13 repelling beads joined by 18 springs

Classical beads a to m move in three dimensions. Each of the springs ab, al, bc, bm, cd, ci, de, dj, ef, em, fg, gh, hi, hm, ij, jk, kl, km has the energy r²/2, and each of the 78 pairs of beads adds 1/r², r being their distance. Springs can cross. Enclose the lowest energy E₀.

Bounds are rounded outwards (lower ones down, upper ones up), the best c down, and energies in other dimensions up. Unless stated otherwise, gaps come from the printed bounds.

For any w > 0, 1/r² ≥ m(w) − wr²/2 with m = √(2w), and equality at w = 2/r⁴. Giving each pair a weight w leaves Σ m(w) plus a quadratic form in the positions, with the matrix Ω = L − L(w), where L is the springs' graph Laplacian and L(w) that of the weights. So Ω ⪰ 0 proves E₀ ≥ Σ m(w).

Equal weights. The degrees are 2, 3, 3, 3, 3, 2, 2, 3, 3, 3, 3, 2, 4, and det(λ − L) = λ(λ − 1)(λ − 3)³(λ² − 6λ + 3)(λ² − 6λ + 7)²(λ² − 8λ + 13). Its lowest nonzero root, 0.5505, must cover the eigenvalue 13w of L(w), so w = 0.04234 (rounded down) and E₀ ≥ 22.69.

Paths. There are 18, 32, 24, 4 pairs at graph distances D = 1, 2, 3, 4. Try w = c/D⁴. By Cauchy–Schwarz a pair's r² is at most D times the sum of r² along a shortest path, so it loads each spring there by c/D³, shared equally among such paths. The loads, divided by c, are
bm em hm km: 1 + 5/8 + (14/3)/27 + 2/64 = 1.8291
bc de hi jk: 1 + 4/8 + 4/27 = 1.6481
ab ef gh kl: 1 + 3/8 + 5/27 + 2/64 = 1.5914
cd ci dj ij: 1 + 3/8 + (10/3)/27 = 1.4985
al fg: 1 + 2/8 + 2/27 = 1.3241
Loads up to 1 keep Ω ⪰ 0, so c ≈ 0.5467. The unrounded c gives m ≈ 1.0457, 0.2614, 0.1162, 0.0654 and E₀ ≥ 30.23. Testing Ω directly allows c = 0.666, for 33.37.

Free weights. E is convex in the Gram matrix of the beads, so its minimum in 12 dimensions is easy to find, and its unrounded distances give the best w, here rounded down.
pairs | D | r | w | m | r in 3D
ab ef gh kl | 1 | 1.395 | 0.528 | 1.0276 | 1.38–1.39
al fg | 1 | 1.313 | 0.673 | 1.1602 | 1.30
bc de hi jk | 1 | 1.451 | 0.451 | 0.9497 | 1.41–1.53
bm em hm km | 1 | 1.491 | 0.404 | 0.8989 | 1.42–1.64
cd ci dj ij | 1 | 1.401 | 0.519 | 1.0188 | 1.18–1.75
ac df gi jl | 2 | 2.657 | 0.0401 | 0.2832 | 2.52–2.75
ak bl eg fh | 2 | 2.136 | 0.096 | 0.4382 | 2.07–2.11
am fm gm lm | 2 | 2.385 | 0.0618 | 0.3516 | 2.45–2.53
bd bi ce ch dk ej hj ik | 2 | 2.261 | 0.0765 | 0.3912 | 1.73–2.58
be bh ek hk | 2 | 2.496 | 0.0515 | 0.3209 | 2.38–2.92
bk eh | 2 | 1.994 | 0.126 | 0.5020 | 1.88
cj di | 2 | 1.797 | 0.191 | 0.6181 | 1.56
cm dm im jm | 2 | 1.909 | 0.15 | 0.5477 | 1.58–2.21
ad ai cf cg dl fj gj il | 3 | 3.308 | 0.0167 | 0.1828 | 3.11–3.70
ae ah bf bg el fk gk hl | 3 | 3.563 | 0.0124 | 0.1575 | 3.54–3.97
aj cl dg fi | 3 | 3.069 | 0.0225 | 0.2121 | 2.71–3.26
bj ck dh ei | 3 | 2.385 | 0.0618 | 0.3516 | 1.85–2.59
af ag fl gl | 4 | 4.676 | 0.00418 | 0.0914 | 4.83–5.05
Ω has the diagonal 0.512, 1.052, 0.859, 0.859, 1.052, 0.512, 0.512, 1.052, 0.859, 0.859, 1.052, 0.512, 1.537, and exact elimination finds only the positive pivots 0.512, 0.617, 0.431, 0.463, 0.592, 0.202, 0.182, 0.164, 0.01, 0.01, 0.01, 0.002. So E₀ ≥ 36.37. Weights of 14 digits (0.01 s) give 36.39, and with the best of 150 descents in 3D,
36.39 ≤ E₀ ≤ 37.37.

Relative to the upper bound, the gap is 39% with equal weights, 19% with paths, 11% with the best c and 2.6% with free weights. The relaxed optimum spans 4 dimensions (numerically), with Σx² = 25.6, 6.82, 4.46, 4.46 along its principal axes. The trial has Σx² = 29.2, 8.31, 6.44. Of the gap, from unrounded values, 11.5% is the quadratic form Ω, and the tangents lose 88.5%, led by the rows of cd (24.4%), bd (19.3%) and cm (13.0%). The best energies found in 1D (70.20) and in 2D (40.22) obey the same bound.